Ising model on the strained honeycomb lattice, with J₁, J₂, J₃, J₄, J₄′ and J₅

The infinite strained honeycomb lattice has sites (0,0), (0,2), repeated with periods (1,3) and (−1,3), with metric R² = 4x² + y². Each site has a spin σ = ±1, and H = Σ J σᵢσⱼ, counting each pair once, with couplings labelled by symmetry class.

class | R² | example | pairs per site
1 | 4 | (0,0) to (0,2) | 1/2
2 | 5 | (1,−1) to (0,0) | 1
3 | 13 | (0,0) to (1,3) | 2
4 | 16 | (0,0) to (2,0) | 1
4′ | 16 | (0,−4) to (0,0) | 1/2
5 | 20 | (0,0) to (2,2) | 1

Bound the ground-state energy per site, E₀, for (J₁, J₂, J₃, J₄, J₄′, J₅) = (6, 4, 6, 6, −3, 6), (−5, 4, −2, 2, 2, −2), (4, 1, −1, 1, 1, −1), (4, 3, 1, −2, −2, 2) and (5, −4, 1, 1, 1, −1).

With spatial averages C = ⟨σᵢσⱼ⟩, the energy per site is E = (1/2)J₁C₁ + J₂C₂ + 2J₃C₃ + J₄C₄ + (1/2)J₄′C₄′ + J₅C₅. An inequality that holds in every state of a small cluster can be averaged over all the cluster's symmetry images. That makes it a linear constraint on these moments in any configuration, periodic or not. Below, a, b, c, … are the values on a cluster's sites, in order, and brackets give the classes of their pairs. Each step adds a constraint that the last optimum violates, and minimizes E again. The steps were picked from a wider search, with the final certificate known.

For (6, 4, 6, 6, −3, 6), E = 3C₁ + 4C₂ + 12C₃ + 6C₄ − (3/2)C₄′ + 6C₅. Term by term, E ≥ −65/2 at the moments (C₁, C₂, C₃, C₄, C₄′, C₅) = (−1, −1, −1, −1, 1, −1).
On the triangle a (0,0), b (2,0), c (1,3) [ac, bc in class 3; ab in 4], ⟨(a+b+c)²⟩ = 3 + 4C₃ + 2C₄ ≥ 1, as the sum is odd, so L₁ = 1 + 2C₃ + C₄ ≥ 0. It was −2 at the last optimum; now linear programming gives E ≥ −41/2 at (−1, −1, −1, 1, 1, −1).
On the triangle a (1,−1), b (0,0), c (2,2) [ab in 2; ac in 3; bc in 5], (a+b+c)² ≥ 1 gives L₂ = 1 + C₂ + C₃ + C₅ ≥ 0. It was −2; now E ≥ −33/2 at (−1, 0, 0, −1, 1, −1).
On (0,0), (2,0), (0,2) [ac in 1; ab in 4; bc in 5], (a+b+c)² ≥ 1 gives L₃ = 1 + C₁ + C₄ + C₅ ≥ 0. It was −2; now E ≥ −25/2 at (−1, −1, −1/3, −1/3, 1, 1/3).
On (1,−1), (0,0), (0,2) [bc in 1; ab in 2; ac in 3], (a+b+c)² ≥ 1 gives L₄ = 1 + C₁ + C₂ + C₃ ≥ 0. It was −4/3, but (−1, 1, −1, 1, 1, −1) still reaches −25/2.
On (1,−1), (0,0), (1,3) [ab in 2; bc in 3; ac in 4′], (b+c−a)² ≥ 1 gives L₅ = 1 − C₂ + C₃ − C₄′ ≥ 0. It was −2; now E ≥ −71/6 at (−1/3, −1/3, −1/3, −1/3, 1, −1/3).
On a (1,−1), b (0,0), c (2,0), d (0,2), e (2,2) [bd, ce in 1; ab, ac in 2; ad, ae in 3; bc, de in 4; be, cd in 5], ⟨(a+b+c+d+e)²⟩ = 5 + 4C₁ + 4C₂ + 4C₃ + 4C₄ + 4C₅ ≥ 1, so L₆ = 1 + C₁ + C₂ + C₃ + C₄ + C₅ ≥ 0. It was −2/3; now E ≥ −21/2 at (1, 0, 0, −1, 1, −1).
The certificate is E + 21/2 = 3L₁ + 2L₂ + L₅ + 3L₆ + (1/2)(1 − C₄′) + (1 + C₅), in which no term is negative. From above, a search of periodic cells suggests σ = −1 only where x ≡ 0, 1 mod 4 (8-site cell). Per cell 0 of 4, 4 of 8, 8 of 16, 8 of 8, 0 of 4 and 8 of 8 pairs are antiparallel, which matches the optimum, so E₀ = −21/2.
Relative to the ordering energy (a uniformly random configuration’s energy minus this one’s), 21/2, the gap went 210%, 95%, 57%, 19%, 19%, 13%, 0, and dropping one constraint reopens it to 48% (L₁), 38% (L₂), 19% (L₅) or 13% (L₆). For general couplings the multipliers are (2J₄ − J₁)/2 on L₁, (J₂ + 2J₃ − 2J₄)/2 on L₂, (J₁ − J₂ + 2J₃ − 2J₄)/2 on L₅, J₁/2 on L₆, (J₂ + 2J₄ − J₁ − 2J₃ − J₄′)/2 on (1 − C₄′) and (2J₄ + 2J₅ − J₁ − J₂ − 2J₃)/2 on (1 + C₅). Varying J₄′ alone, the proof holds for J₄′ ≤ −2. Above −2 the structure is beaten by σ = −1 only where y ≡ 0, 5 mod 6 (4-site cell), with moments (−1, 1, −1, 1, −1, −1).

For (−5, 4, −2, 2, 2, −2), E = −(5/2)C₁ + 4C₂ − 4C₃ + 2C₄ + C₄′ − 2C₅. With L₁ to L₆, E ≥ −31/2 at (1, −1, 1, −1, −1, 1).
On the sites of L₄, (a+b−c)² ≥ 1 gives L₇ = 1 − C₁ + C₂ − C₃ ≥ 0. It was −2; now E ≥ −21/2 at (−1, −1, 1, −1, −1, 1).
On the sites of L₂, (a+b−c)² ≥ 1 gives L₈ = 1 + C₂ − C₃ − C₅ ≥ 0. It was −2; now E ≥ −15/2 at (1, 0, 0, −1, −1, 1).
On the sites of L₃, (a+b−c)² ≥ 1 gives L₉ = 1 − C₁ + C₄ − C₅ ≥ 0. It was −2; now E ≥ −7 at (0, −1/2, 1/2, −1, −1, 0).
On (1,−1), (0,0), (2,0) [ab, ac in 2; bc in 4], (a+b+c)² ≥ 1 gives L₁₀ = 1 + 2C₂ + C₄ ≥ 0. It was −1, but (0, 0, 1, −1, −1, 0) still reaches −7.
On the sites of L₁, (a+b−c)² ≥ 1 gives L₁₁ = 1 − 2C₃ + C₄ ≥ 0. It was −2; now E ≥ −35/6 at (1/3, −1/3, 1/3, −1/3, −1, 1/3).
On the sites of L₆, ⟨(a+b+c−d−e)²⟩ = 5 − 4C₁ + 4C₂ − 4C₃ + 4C₄ − 4C₅ ≥ 1, so L₁₂ = 1 − C₁ + C₂ − C₃ + C₄ − C₅ ≥ 0. It was −2/3; now E ≥ −5 at (0, −1/2, 1/2, 0, −1, 0).
The certificate is E + 5 = (5/4)L₇ + (3/4)L₈ + (3/8)L₁₀ + (3/8)L₁₁ + (5/4)L₁₂ + (1 + C₄′). Take σ = −1 only where 3x − y ≡ 0, 2 mod 8 (8-site cell). Per cell 2 of 4, 6 of 8, 4 of 16, 4 of 8, 4 of 4 and 4 of 8 pairs are antiparallel, which matches the optimum, so E₀ = −5.
Relative to the ordering energy, 5, the gap went 210%, 110%, 50%, 40%, 40%, 17%, 0, and dropping one constraint reopens it to 50% (L₇), 30% (L₈), 6.0% (L₁₀), 10% (L₁₁) or 17% (L₁₂). As C₃ = 1/2 − (1/4)L₇ − (1/4)L₈ + (1/8)L₁₀ − (3/8)L₁₁ + (1/4)L₁₂, any configuration within ε of E₀ has 1/2 − ε ≤ C₃ ≤ 1/2 + (1/3)ε.

For (4, 1, −1, 1, 1, −1), E = 2C₁ + C₂ − 2C₃ + C₄ + (1/2)C₄′ − C₅. With L₁ to L₁₂, E ≥ −9/2 at (−1, 0, 0, −1, −1, 1).
The certificate is E + 9/2 = L₈ + (1/2)L₁₁ + 2(1 + C₁) + (1/2)(1 + C₄) + (1/2)(1 + C₄′). Take σ = −1 only where 3x + 2y ≡ 0, 1, 3, 10 mod 12 (8-site cell). Per cell 4 of 4, 4 of 8, 8 of 16, 8 of 8, 4 of 4 and 0 of 8 pairs are antiparallel, which matches the optimum, so E₀ = −9/2.
Relative to the ordering energy, 9/2, dropping one constraint reopens the gap to 22% (L₈) or 22% (L₁₁). The simpler choice of σ = −1 only where y ≡ 0 mod 3 (2-site cell) has moments (−1, −1, 1, 1, −1, −1), so the certificate's nonzero term is 1 + C₄ = 2, and it lies (1/2)·2 = 1 above the lower bound.

For (4, 3, 1, −2, −2, 2), E = 2C₁ + 3C₂ + 2C₃ − 2C₄ − C₄′ + 2C₅. With L₁ to L₁₂, E ≥ −8 at (−1, −1, 1, 1, 1, −1).
On the sites of L₅, (a+b−c)² ≥ 1 gives L₁₃ = 1 + C₂ − C₃ − C₄′ ≥ 0. It was −2; now E ≥ −7 at (−1, 0, 0, 1, 1, −1).
The certificate is E + 7 = 2L₂ + (1/2)L₄ + (1/2)L₁₃ + (3/2)(1 + C₁) + 2(1 − C₄) + (1/2)(1 − C₄′). Take σ = −1 only where y ≡ 0, 1 mod 4 (8-site cell). Per cell 4 of 4, 4 of 8, 8 of 16, 0 of 8, 0 of 4 and 8 of 8 pairs are antiparallel, which matches the optimum, so E₀ = −7.
Relative to the ordering energy, 7, the gap went 14%, 0, and dropping one constraint reopens it to 14% (L₂), 14% (L₄) or 14% (L₁₃). The simpler choice of σ = −1 only where y ≡ 0 mod 3 (2-site cell) has moments (−1, −1, 1, 1, −1, −1), so the certificate's nonzero term is 1 − C₄′ = 2, and it lies (1/2)·2 = 1 above the lower bound.

For (5, −4, 1, 1, 1, −1), E = (5/2)C₁ − 4C₂ + 2C₃ + C₄ + (1/2)C₄′ − C₅. With L₁ to L₁₃, E ≥ −9 at (−1, 1, −1, 1, −1, 1).
On the sites of L₂, (a−b+c)² ≥ 1 gives L₁₄ = 1 − C₂ + C₃ − C₅ ≥ 0. It was −2; now E ≥ −7 at (−1, 1, −1, 1, −1, −1).
The certificate is E + 7 = L₃ + 2L₁₄ + (3/2)(1 + C₁) + 2(1 − C₂) + (1/2)(1 + C₄′). Take σ = −1 only where y ≡ 0, 5 mod 6 (4-site cell). Per cell 2 of 2, 0 of 4, 8 of 8, 0 of 4, 2 of 2 and 4 of 4 pairs are antiparallel, which matches the optimum, so E₀ = −7.
Relative to the ordering energy, 7, the gap went 29%, 0, and dropping one constraint reopens it to 14% (L₃) or 29% (L₁₄). For general couplings the multipliers are 2J₃ − J₄ + J₅ on L₁, 2J₄ − 2J₃ − J₅ on L₃, 2J₄ − 2J₃ − 2J₅ on L₁₄, (J₁ + 4J₃ − 4J₄ + 2J₅)/2 on (1 + C₁), 2J₃ + 2J₅ − J₂ − 2J₄ on (1 − C₂) and J₄′/2 on (1 + C₄′). Varying J₄ alone, the proof holds for 1/2 ≤ J₄ ≤ 1.

The searches whose results were kept took 0.02 s, with candidate clusters and inequalities already listed.